A lower bound from overlapping impurity models for a C₂₄H₁₈ hydrocarbon with four hexagons in the Hubbard model

The molecule is C₂₄H₁₈, with the SMILES C(C1=CC=CC=C1)=C1C=CC(=CC2=CC=CC=C2)C2=CC=CC=C12. Its 24 carbons, numbered in that order, have one π orbital each, and the 27 bonds are 1–2–…–7, 8–9–…–18, 19–20–21–22–23–24, 1–8, 2–7, 8–24, 11–19, 13–18 and 19–24. The Hamiltonian is H = −t Σ hᵢⱼ + U Σ nᵢ↑nᵢ↓, where hᵢⱼ = Σσ (c†ᵢσ cⱼσ + h.c.) hops along a bond. Here t = 1 and U = 2, so energies are in units of t.

We bound E₀, the lowest energy of this finite lattice model with 24 π electrons, by writing H as small impurity models plus free electrons.

Bounds are rounded outwards (lower ones down, upper ones up). Gaps and their percentages come from the printed numbers.

The Hückel levels are ±2.439, ±2.160, ±2.086, ±1.702, ±1.637, ±1.230, ±1.143, ±1 (three times), ±0.762 and ±0.244, so 24 free electrons close a shell below a gap of 0.488. The best determinant found, which breaks spin symmetry with |n↑ − n↓| up to 0.43, gives −20.853 and a matrix-product state of bond dimension 320 gives E₀ ≤ −22.396. The difference, 1.543, serves as the correlation energy.

Let P be the spin-summed density matrix of free electrons at a temperature τ. For τ = 0.5, the best of seven tried for single atoms, the chemical potential is 0.00 and the occupations, each rounded from its full value, are 1.98, 1.97 (×2), 1.94, 1.93, 1.84, 1.82, 1.76 (×3), 1.64, 1.24, 0.76, 0.36, 0.24 (×3), 0.18, 0.16, 0.07, 0.06, 0.03 (×2) and 0.02. In P, atom i is tied to just one other orbital, its bath fᵢ ∝ Σ Pᵢⱼcⱼ over j ≠ i. Since 2n↑n↓ = (n − 1)² + (n − 1), we take from H, for each atom, the two-orbital piece (nᵢ − 1)² − vΣσ(c†ᵢσfᵢσ + h.c.), with fᵢ normalized. What remains has no interaction, and the lowest energies of all the parts add up to a lower bound, although the fᵢ overlap. A piece's lowest energy is 0.5 − √(0.25 + 4v²). Below, fᵢ is row i of 100P, rounded and without its smallest entries, for the first of the equivalent atoms; v is tuned; and the slack is the piece's mean in the symmetry-averaged trial state less its bound.

atoms | fᵢ ∝ | v | energy ≥ | slack
1, 12 | 51c₈ + 50c₂ − 8c₁₀ − 8c₂₃ − 6c₄ − 6c₆ − 5c₁₉ + 3c₁₂ + 3c₂₁ | 0.36 | −0.3766 | 0.116
2, 13 | 51c₃ + 51c₇ + 50c₁ − 16c₅ − 7c₉ − 6c₂₄ | 0.69 | −0.9678 | 0.056
3, 7, 14, 18 | 59c₄ + 51c₂ − 17c₆ − 7c₈ | 0.44 | −0.5122 | 0.070
4, 6, 15, 17 | 59c₃ + 57c₅ − 17c₇ − 6c₁ | 0.65 | −0.8929 | 0.037
5, 16 | 57c₄ + 57c₆ − 16c₂ + 3c₈ | 0.43 | −0.4948 | 0.068
8, 11 | 51c₁ + 51c₉ + 45c₂₄ − 12c₁₁ − 7c₃ − 7c₇ − 6c₂₂ + 3c₅ − 3c₂₀ | 0.51 | −0.6360 | 0.083
9, 10 | 59c₁₀ + 51c₈ − 13c₁₉ − 8c₁₂ − 7c₂ − 6c₂₃ + 4c₂₁ | 0.53 | −0.6721 | 0.077
19, 24 | 52c₂₀ + 48c₂₄ + 45c₁₁ − 15c₂₂ − 13c₉ − 6c₁₃ − 5c₁ | 0.61 | −0.8185 | 0.065
20, 23 | 58c₂₁ + 52c₁₉ − 17c₂₃ − 8c₁₂ − 6c₁₀ − 3c₈ | 0.49 | −0.6002 | 0.054
21, 22 | 58c₂₀ + 57c₂₂ − 15c₂₄ − 6c₁₁ + 4c₉ + 3c₁ | 0.5 | −0.6181 | 0.053

The 24 pieces add up to at least −15.9886. H's one-body matrix less theirs has eigenvalues e = ±1.207, ±0.902, ±0.792, ±0.543, ±0.488, ±0.139, ±0.105, ±0.010, ±0.005 (twice), ±0.002 and ±0.001, and the remainder is Σ e(n − 1) over those orbitals. With 24 electrons Σ e(n − 1) is at least −8.399, so E₀ ≥ −8.399 − 15.9886 = −24.3876. The 24 pieces' slacks add up to 1.572, which is 79% of the 1.9916 between this and the upper bound. The pieces take so much hopping that the gap at the Fermi level shrinks from 0.488 to almost nothing in the remainder.

With P unrounded, τ sets how far the baths reach. A piece can also be a bond with its baths (orthogonalized to it and each other), any one-body terms and tuned shares of U. Each bound is found and verified in about 0.2 s for atoms and 1 s for bonds, and gaps are shares of the correlation energy.

τ | neighbours' share of Σ Pᵢⱼ², i ≠ j | E₀ ≥ from 24 atoms | gap | E₀ ≥ from 27 bonds | gap
0.1 | 86% | −25.442 | 197% | −23.674 | 83%
0.2 | 89% | −24.908 | 163% | −23.553 | 75%
0.3 | 91% | −24.581 | 142% | −23.413 | 66%
0.5 | 95% | −24.353 | 127% | −23.232 | 54%
0.7 | 97% | −24.451 | 133% | −23.176 | 51%
1 | 99% | −24.753 | 153% | −23.257 | 56%
2 | 99.9% | −25.312 | 189% | −23.518 | 73%

Without baths, the bounds and gaps are −32.805 (675%) for atoms, −29.897 (486%) for bonds, −26.196 (246%) for triples and −24.097 (110%) for connected sets of four. At best, −23.176 ≤ E₀ ≤ −22.396. At other U, the best of those temperatures give:

U | best determinant | E₀ ≤ | τ | E₀ ≥ from atoms | gap | τ | E₀ ≥ from bonds | gap
1 | −26.804 | −27.190 | 0.3 | −28.042 | 221% | 0.1 | −27.545 | 92%
4 | −12.504 | −15.322 | 1 | −18.880 | 126% | 1 | −16.559 | 44%
8 | −6.613 | −8.624 | 2 | −12.191 | 177% | 2 | −9.723 | 55%